Model of an ion on its second red and first blue sidebands with a Stark term: seventh level of a sector

A doublet (σz = ±1, σ₊ = σ₋† = |↑⟩⟨↓|) couples to an untruncated oscillator a. In units of a's quantum,
H = a†a + 1.5σz − 0.1σz a†a + 0.3(a²σ₊ + a†²σ₋) + 0.4(a†σ₊ + aσ₋).
Enclose the seventh-lowest eigenvalue E among the states that H connects to |0,↓⟩ (no quanta).

Bounds are rounded outwards (lower ones down, upper ones up). Gaps come from the printed numbers.

a²σ₊ annihilates |0,↓⟩, and a†σ₊ and a†²σ₋ alternately generate |0,↓⟩, |1,↑⟩, |3,↓⟩, |4,↑⟩, |6,↓⟩, …. In this chain d(n) = ⟨n|H|n⟩ and β(n) = ⟨n−1|H|n⟩², counting sites from 0.
|3j,↓⟩: d(2j) = 3j − 1.5 + 0.1(3j) = 3.3j − 1.5, β(2j) = 0.09(3j)(3j−1).
|3j+1,↑⟩: d(2j+1) = (3j+1) + 1.5 − 0.1(3j+1) = 2.7j + 2.4, β(2j+1) = 0.16(3j+1).
Thus d = −1.5, 2.4, 1.8, 5.1, 5.1, 7.8, 8.4, 10.5, … and β = 0, 0.16, 0.54, 0.64, 2.7, 1.12, 6.48, 1.6, ….

For any weight q > 0, a link can lower the energy by at most qψ(n)² + (β/q)ψ(n−1)², by a completed square. So H ≥ diag R, with R(n) = d(n) − q(n) − β(n+1)/q(n+1) and q(0) = 0. For the tail, q(2j) = 0.4(3j) and q(2j+1) = 0.16(3j+1) give
R(2j) = 3.3j − 1.5 − 0.4(3j) − 1 = 2.1j − 2.5,
R(2j+1) = 2.7j + 2.4 − 0.16(3j+1) − 0.225(3j+2) = 1.545j + 1.79.
Beyond site 13, R(n) ≥ R(14) = 12.2 ≥ x = 7.492, so there the pivots of H − x, eliminated inwards by p(n) = d(n) − x − β(n+1)/p(n+1), are at least q(n). From q(14) = 8.4, rounding down:
p(13): 11.108 − 37.8/8.4 → 6.608
p(12): 10.808 − 3.04/6.608 → 10.347
p(11): 8.408 − 27.54/10.347 → 5.746
p(10): 7.508 − 2.56/5.746 → 7.062
p(9): 5.708 − 18.9/7.062 → 3.031
p(8): 4.208 − 2.08/3.031 → 3.521
p(7): 3.008 − 11.88/3.521 → −0.367
p(6): 0.908 + 1.6/0.367 → 5.267
p(5): 0.308 − 6.48/5.267 → −0.923
p(4): −2.392 + 1.12/0.923 → −1.179
p(3): −2.392 + 2.7/1.179 → −0.102
p(2): −5.692 + 0.64/0.102 → 0.582
p(1): −5.092 − 0.54/0.582 → −6.02
p(0): −8.992 + 0.16/6.02 → −8.966
With six negative pivots, Sylvester's law of inertia allows at most six levels below x, so E ≥ 7.492.

Cutting the chain after site 13 can only raise each level (Ritz). At x = 7.494, rounding up:
p(13): 11.106 → 11.106
p(12): 10.806 − 3.04/11.106 → 10.533
p(11): 8.406 − 27.54/10.533 → 5.792
p(10): 7.506 − 2.56/5.792 → 7.065
p(9): 5.706 − 18.9/7.065 → 3.031
p(8): 4.206 − 2.08/3.031 → 3.52
p(7): 3.006 − 11.88/3.52 → −0.369
p(6): 0.906 + 1.6/0.369 → 5.243
p(5): 0.306 − 6.48/5.243 → −0.929
p(4): −2.394 + 1.12/0.929 → −1.188
p(3): −2.394 + 2.7/1.188 → −0.121
p(2): −5.694 + 0.64/0.121 → −0.404
p(1): −5.094 + 0.54/0.404 → −3.757
p(0): −8.994 + 0.16/3.757 → −8.951
Seven are negative, so E < 7.494.

Likewise, with more digits and enough sites to converge, for levels 1 to 8:
level | uncoupled | lower | upper
1 | −1.5 | −1.5424 | −1.5423
2 | 1.8 | 1.1783 | 1.1784
3 | 2.4 | 2.7724 | 2.7725
4 | 5.1 | 3.4762 | 3.4763
5 | 5.1 | 5.3038 | 5.3039
6 | 7.8 | 6.8061 | 6.8062
7 | 8.4 | 7.4933 | 7.4934
8 | 10.5 | 9.4033 | 9.4034
Levels 6 and 7 stay at least 0.687 apart.

Levels 6 to 8 have the mean spacing D ≈ 1.30. Each row is a separate certificate, whose pivots keep more digits than the worked ones.
last site kept | lower (pivots) | upper (chain cut there) | gap/D | time
6 | 5.90 (tail) | 10.77 | 3.7 | 3 ms
7 | 5.90 (tail) | 9.81 | 3.0 | 3 ms
9 | 7.45 | 7.61 | 0.12 | 4 ms
11 | 7.4902 | 7.4970 | 0.0052 | 4 ms
14 | 7.4933597 | 7.4933644 | 3.6e-6 | 4 ms
16 | 7.493362936 | 7.493362960 | 1.8e-8 | 4 ms
(tail): set by the least R further out.

The uncertified eigenvector's largest weights are 32% on |10,↑⟩, 31% on |12,↓⟩ and 12% on |7,↑⟩, with ⟨a†a⟩ ≈ 9.96 and ⟨σz⟩ ≈ 0.103.